How much charge puts LiH³⁺'s 5gγ level at −0.28125?

An electron in ℝ³ has H = −½Δ − λ(3/r_A + 1/r_B) in atomic units, with A and B fixed 4 apart. 5gγ is the lowest level with axial angular momentum 4. We enclose the coupling λ at which its energy is −0.28125.

Bounds are rounded outwards (lower ones down, upper ones up), and the denominator ⟨P·WP⟩ is rounded down. Gaps come from the printed bounds.

Put ξ = (r_A+r_B)/4, η = (r_B−r_A)/4 and ψ = (x+iy)⁴e^(−1.5ξ)P(ξ,η), with AB along z. Times 2r_Ar_B, the equation becomes LP = λWP, with W = 16ξ + 8η ≥ 8 and
LP = −(ξ²−1)(P_ξξ − 3P_ξ) − 10ξ(P_ξ − 1.5P) − (1−η²)(P_ηη − 2.25P) + 10ηP_η.
L is symmetric for the weight [(ξ²−1)(1−η²)]⁴e^(−3ξ), under which ξ and η are independent, with ⟨ξ⟩ = 1317/392, ⟨ξ²⟩ = 2391/196, ⟨ξ³⟩ = 8023/168, ⟨ξ⁴⟩ = 59089/294, ⟨η²⟩ = 1/11, ⟨η⁴⟩ = 3/143, ⟨η⁶⟩ = 1/143 and ⟨η⁸⟩ = 7/2431.

λ is the lowest eigenvalue of this problem, and Temple's bound needs a floor ρ under the second. The values of 1/λ are the eigenvalues of the attraction relative to −½Δ + 0.28125. For one charge Z they are (4/3)Z times 1/5 (once), 1/6, 1/7, …, from hydrogen's levels at m = 4. By Weyl's inequality, the sum's second is at most A's second plus B's first. So 1/λ₂ ≤ (4)(1/6) + (4/3)(1/5), and ρ = 15/14 will do. Adding the two top ones already gives λ ≥ 15/16.

L acts as
L(1) = 2.25 + 15ξ − 2.25η²,
L(η) = 12.25η + 15ξη − 2.25η³,
L(η²) = −2 + 24.25η² + 15ξη² − 2.25η⁴,
L(ξ) = −3 − 7.75ξ + 18ξ² − 2.25ξη²,
so P = 27 + ξ + 21η + 8η² has LP = 41.75 + 397.25ξ + 257.25η + 18ξ² + 315ξη + 133.25η² + 117.75ξη² − 47.25η³ − 18η⁴ and WP = 432ξ + 216η + 16ξ² + 344ξη + 168η² + 128ξη² + 64η³.
Then ⟨P·LP⟩/⟨P·WP⟩ ≈ 54134.18/56097.50, the mean, is between 0.965 and 0.96501, so λ ≤ 0.96501. The residual f = LP − 0.97WP is
41.75 − 21.79ξ + 47.73η + 2.48ξ² − 18.68ξη − 29.71η² − 6.41ξη² − 109.33η³ − 18η⁴.
Averaged over η, f² is about 1584.7 − 1800.8ξ + 724.59ξ² − 110.97ξ³ + 6.1504ξ⁴, and its exact coefficients give ⟨f²⟩ ≤ 311. The variance is at most ⟨f²/W⟩/⟨P·WP⟩, and W ≥ 8 puts that under 311/(8×56097.50) ≤ 0.000693. Temple's bound, mean − variance/(ρ − mean), is λ ≥ 0.965 − 0.000693/(15/14 − 0.96501) ≥ 0.9584.

Goerisch's device recovers what W ≥ 8 wastes: for any polynomial w, ⟨f²/W⟩ ≤ 2⟨fw⟩ − ⟨Ww²⟩ + ⟨(f−Ww)²⟩/8. From 38.9 at w = 0, the best w of degrees (0,1) in ξ and η gives 13.4 (λ ≥ 0.96275), (1,2) gives 8.85 (λ ≥ 0.96351), (1,4) gives 6.55 (λ ≥ 0.96390), (2,6) gives 5.21 (λ ≥ 0.96412) and (4,8) gives 4.95 (λ ≥ 0.96417).

At w = 0, dropping any term but the 27 from 27 + ξ + 21η + 8η² leaves [0.825, 0.976] without 21η, [0.947, 0.966] without 8η² and [0.9565, 0.9651] without ξ.

Lehmann's method maximizes Temple's bound over all P of given degrees in ξ and η, still with ρ = 15/14. The small w has the same degrees as P, and the large w, which the gap refers to, one more in ξ and two more in η. Each row raises whichever degree turns out to help more.
degrees | λ ≥ (small w) | λ ≥ (large w) | λ ≤ | gap/λ | time
(0,0) | 0.833 | 0.950 | 0.976 | 2.7% | 3 ms
(0,1) | 0.9505 | 0.9621 | 0.9657 | 0.37% | 6 ms
(0,2) | 0.9607 | 0.9639 | 0.9650 | 0.11% | 10 ms
(1,2) | 0.96387 | 0.96450 | 0.96474 | 0.025% | 20 ms
(1,3) | 0.964419 | 0.964620 | 0.964712 | 0.0095% | 30 ms
(2,3) | 0.964640 | 0.964683 | 0.964702 | 0.0020% | 60 ms
(3,3) | 0.9646708 | 0.9646936 | 0.9647005 | 0.00072% | 0.1 s
(3,4) | 0.9646930 | 0.9646974 | 0.9647000 | 0.00027% | 0.2 s
(4,4) | 0.96469806 | 0.96469924 | 0.96469985 | 6.3×10⁻⁵% | 0.3 s

By scaling, charges 3 and 1 at the distance 4λ have the energy (−0.28125)/λ². By the virial theorem, distance times energy falls as they part, so LiH³⁺ at 4 has 5gγ below (−0.28125)/0.9647 ≤ −0.2915.